Exactly solvable pieces for the spin-1/2 Heisenberg model on a 3/8-depleted simple cubic lattice, J = (1/2, −1, −1/4, 1/3)

Spins 1/2 sit on an infinite simple cubic lattice with 3/8 of its sites removed. Its 3D cell has five sites (A1, A2, B, C1, C2), and B(−1,0,0) is B shifted by (−1,0,0) cells. Each cell's eight bonds form four symmetry classes:
class 1, J₁ = 1/2: A1–B, A1–B(−1,0,0), A2–B, A2–B(−1,0,0) (making one-dimensional strands)
class 2, J₂ = −1: A1–C1, A2–C2 (making dimers)
class 3, J₃ = −1/4: A1–A2(0,−1,0) (making dimers)
class 4, J₄ = 1/3: C1–C2(0,0,−1) (making dimers)
H = Σ J Sᵢ·Sⱼ counts each bond once, with ħ = 1. Bound the ground-state energy per site, e.

Decimal bounds are rounded outwards (lower ones down, upper ones up). Gaps and percentages come from the printed numbers.

Let cₖ be the mean of ⟨S·S⟩ over class k. The classes have 4/5, 2/5, 1/5 and 1/5 bonds per site, so e = (2/5)c₁ − (2/5)c₂ − (1/20)c₃ + (1/15)c₄. An operator inequality on a small piece, averaged over its symmetry copies, constrains c₁, c₂, c₃ and c₄ in any state. Minimizing e under such constraints gives a lower bound. A piece's sites are numbered as listed, and a sum of spins shares its letter with its quantum number.

Single bonds allow −3/4 ≤ c₁, c₂, c₃, c₄ ≤ 1/4, so e ≥ −37/80, with the optimum c = (−3/4, 1/4, 1/4, −3/4).

Stars.
(a) On the four-arm star {B, A1, A2, A1(1,0,0), A2(1,0,0)}, K = S₂+S₃+S₄+S₅ and T = S₁+K give S₁·K = (1/2)T(T+1) − (1/2)K(K+1) − 3/8, with minimum −3/2 at (K, T) = (2, 3/2) (next −1 at (1, 1/2), then 0 at (0, 1/2)). Its four bonds of class 1 give 4c₁ ≥ −3/2, which the last optimum's −3 violates.
By c₂ ≤ 1/4, c₃ ≤ 1/4, c₄ ≥ −3/4 and (a), e = (2/5)(−c₂) + (1/20)(−c₃) + (1/15)c₄ + (1/10)(4c₁) ≥ −1/10 − 1/80 − 1/20 − 3/20 = −5/16, now at c = (−3/8, 1/4, 1/4, −3/4).

Complete multipartite pieces.
(b) On the square {A1, A2, B, B(−1,0,0)} (opposite corners first), K = S₁+S₂, L = S₃+S₄ and T = K+L give K·L = (1/2)T(T+1) − (1/2)L(L+1) − (1/2)K(K+1), with minimum −2 at (K, L, T) = (1, 1, 0) (next −1 at (1, 1, 1)). Its four bonds of class 1 give 4c₁ ≥ −2, which the last optimum's −3/2 satisfies.
They gain nothing, as c = (−3/8, 1/4, 1/4, −3/4) still satisfies the one inequality kept for these pieces.

Trial states give upper bounds.
Put B down and A1, A2, C1 and C2 up, reversing with each step along the third axis. Then 4 of 4, 0 of 2, 0 of 1 and 1 of 1 bonds are antiparallel, so c = (−1/4, 1/4, 1/4, −1/4) and e ≤ −11/48 < −0.2291.
On each antiparallel bond, with i up and j down, now apply exp(−2iθ SˣᵢSʸⱼ), and write s = sin θ, u = cos θ. These gates commute, and a partner of spin S shortens a site's mean spin by u^(2S). Summing 2S over a site's partners gives m = 2 (A1, A2), 4 (B) and 1 (C1, C2). With g = uᵐ⁻¹, a gated bond's ⟨S·S⟩ is multiplied by gᵢgⱼ + s(gᵢ + gⱼ), and any other's by u^(2S) for each partner that its ends don't share:
  c₁ = −(1/4)u⁴ − (1/4)su − (1/4)su³
  c₂ = (1/4)u³
  c₃ = (1/4)u⁴
  c₄ = −1/4 − (1/2)s
At s = 0.27, c ≈ (−0.3401, 0.2232, 0.2149, −0.385) and e ≤ −0.2617.

Each row keeps the pieces above it, except in the last column. Gaps run from the exact fractions above to the −0.2617 of the gated state, relative to its magnitude.
pieces added | inequalities kept for these pieces (the strongest for each left side) | e ≥ | gap | e ≥ from these and single bonds
single bonds | 8 | −0.4625 | 77% | −0.4625
stars | 9 | −0.3125 | 19% | −0.3125
complete multipartite pieces | 1 | −0.3125 | 19% | −0.3625
The last column also rests on:
  for complete multipartite pieces, e = (2/5)(−c₂) + (1/20)(−c₃) + (1/15)c₄ + (1/10)(4c₁) ≥ −1/10 − 1/80 − 1/20 − 1/5 = −29/80
Of the inequalities kept in all rows together, eight aren't printed above, as no bound in the table needs them.

So −0.3125 ≤ e ≤ −0.2617. The gated state leaves slack 0.0268 in c₂ ≤ 1/4, 0.0351 in c₃ ≤ 1/4, 0.3650 in c₄ ≥ −3/4 and 0.1396 in (a). Multiplied by 2/5, 1/20, 1/15 and 1/10, that is 21.1%, 3.5%, 47.9% and 27.5% of the gap of 0.0508. With e ≤ −0.2617, the inequalities above force −0.375 ≤ c₁ ≤ −0.248; c₂ ≥ 0.123; c₄ ≤ 0.012.